Ground-state phase diagram of the Ising model on the square lattice

The infinite square lattice consists of the integer points (x, y), with metric R² = x² + y². Each site has a spin σ = ±1, and H = Σ J σᵢσⱼ + Σ Y σᵢσⱼσₖσₗ, counting each pair once, with couplings labelled by symmetry class. Y acts on every image of the 4-site cluster (−1,0), (0,0), (1,0), (0,1) (4 per site).

class | R² | example | pairs per site
1 | 1 | (0,0) to (1,0) | 2
2 | 2 | (0,0) to (1,1) | 2
3 | 4 | (0,0) to (2,0) | 2

Bound the ground-state energy per site, E₀, for all real J₁, J₂, J₃ and Y.

With spatial averages C = ⟨σᵢσⱼ⟩ and U = ⟨σᵢσⱼσₖσₗ⟩, the energy per site is E = 2J₁C₁ + 2J₂C₂ + 2J₃C₃ + 4YU. An inequality that holds in every state of a small cluster can be averaged over all the cluster's symmetry images. That makes it a linear constraint on these moments in any configuration, periodic or not. Below, a, b, c, … are the values on a cluster's sites, in order, and brackets give the classes of their pairs.

On the 4-site cluster a (−1,0), b (0,0), c (1,0), d (0,1), add these lines, whose means follow the arrows:
  −bd → −C₁
  −ac → −C₃
  abcd → U
Over 2⁴ states the least sum is −1, so L₁ = 1 − C₁ − C₃ + U ≥ 0.
On the sites of L₁, add:
  bd → C₁
  −ac → −C₃
  −abcd → −U
Over 2⁴ states the least sum is −1, so L₂ = 1 + C₁ − C₃ − U ≥ 0.
On the 4-site cluster a (−1,0), b (0,0), c (1,0), d (0,1) [ab, bc, bd in class 1; ad, cd in 2; ac in 3; abcd in U], ⟨(1−a)(1+b)(1−c)(1+d) + (1+a)(1−b)(1+c)(1−d)⟩ = 2 − 2C₁ − 4C₂ + 2C₃ + 2U, so L₃ = 1 − C₁ − 2C₂ + C₃ + U ≥ 0.
On the sites of L₃, ⟨(1−a)(1−b)(1−c)(1+d) + (1+a)(1+b)(1+c)(1−d)⟩ = 2 + 2C₁ − 4C₂ + 2C₃ − 2U, so L₄ = 1 + C₁ − 2C₂ + C₃ − U ≥ 0.
On the sites of L₃, ⟨(1−a)(1+b)(1−c)(1−d) + (1+a)(1−b)(1+c)(1+d)⟩ = 2 − 6C₁ + 4C₂ + 2C₃ − 2U, so L₅ = 1 − 3C₁ + 2C₂ + C₃ − U ≥ 0.
On the sites of L₃, ⟨(1−a)(1−b)(1−c)(1−d) + (1+a)(1+b)(1+c)(1+d)⟩ = 2 + 6C₁ + 4C₂ + 2C₃ + 2U, so L₆ = 1 + 3C₁ + 2C₂ + C₃ + U ≥ 0.
On the centred square a (0,−1), b (−1,0), c (0,0), d (1,0), e (0,1), add:
  −(ac + bc + cd + ce) → −4C₁
  2(ab + ad + be + de) → 8C₂
  2(ae + bd) → 4C₃
  −3(abcd + abce + acde + bcde) → −12U
Over 2⁵ states the least sum is −4, so L₇ = 1 − C₁ + 2C₂ + C₃ − 3U ≥ 0.
On the sites of L₇, add:
  ac + bc + cd + ce → 4C₁
  2(ab + ad + be + de) → 8C₂
  2(ae + bd) → 4C₃
  3(abcd + abce + acde + bcde) → 12U
Over 2⁵ states the least sum is −4, so L₈ = 1 + C₁ + 2C₂ + C₃ + 3U ≥ 0.

These enclose a polytope with 6 vertices. As E is linear, its least value at a vertex bounds E₀ from below.

vertex | k with Lₖ = 0 | C₁ | C₂ | C₃ | U | E
I | 1, 2, 3, 4, 5, 7 | 1 | 1 | 1 | 1 | 2J₁ + 2J₂ + 2J₃ + 4Y
II | 1, 2, 5, 6, 7, 8 | 0 | −1 | 1 | 0 | 2J₃ − 2J₂
III | 1, 2, 3, 4, 6, 8 | −1 | 1 | 1 | −1 | 2J₂ + 2J₃ − 2J₁ − 4Y
IV | 1, 3, 5, 8 | 1/2 | 0 | 0 | −1/2 | J₁ − 2Y
V | 3, 4, 5, 6, 7, 8 | 0 | 0 | −1 | 0 | −2J₃
VI | 2, 4, 6, 7 | −1/2 | 0 | 0 | 1/2 | 2Y − J₁

Periodic structures realize these:
I: σ = +1 everywhere.
II: σ = −1 only where y ≡ 0 mod 2 (2-site cell).
III: σ = −1 only where x + y ≡ 0 mod 2 (2-site √2×√2 cell).
IV: σ = −1 only where y ≡ 0, 1 mod 4 (4-site cell).
V: σ = −1 only where x − y ≡ 0, 1 mod 4 (4-site cell).
VI: σ = −1 only where 2x + y ≡ 0, 1 mod 4 (4-site cell).

As all 6 are realized, the bound is always exact. A realized vertex is a ground state wherever no adjacent vertex (in brackets) is lower, for example:
IV: J₁ + 2J₂ + 2J₃ + 6Y ≥ 0 (I), 2J₃ + 2Y ≥ J₁ + 2J₂ (II), 2J₂ + 2J₃ ≥ 3J₁ + 2Y (III), 2Y ≥ J₁ + 2J₃ (V).
V: J₁ + J₂ + 2J₃ + 2Y ≥ 0 (I), 2J₃ ≥ J₂ (II), J₂ + 2J₃ ≥ J₁ + 2Y (III), J₁ + 2J₃ ≥ 2Y (IV), 2J₃ + 2Y ≥ J₁ (VI).
VI: 3J₁ + 2J₂ + 2J₃ + 2Y ≥ 0 (I), J₁ + 2J₃ ≥ 2J₂ + 2Y (II), 2J₂ + 2J₃ ≥ J₁ + 6Y (III), J₁ ≥ 2J₃ + 2Y (V).

The last table starts from the box in which each moment has its own range, and admits the Lₖ by cluster size. It counts the region's vertices and those that a structure realizes. The searches whose results were kept took 0.1 s, with candidate clusters and inequalities already listed.

inequalities | vertices | realized | relative volume
none | 16 | 2 | 24.0
up to 4 sites | 6 | 4 | 1.33
up to 5 sites | 6 | 6 | 1.00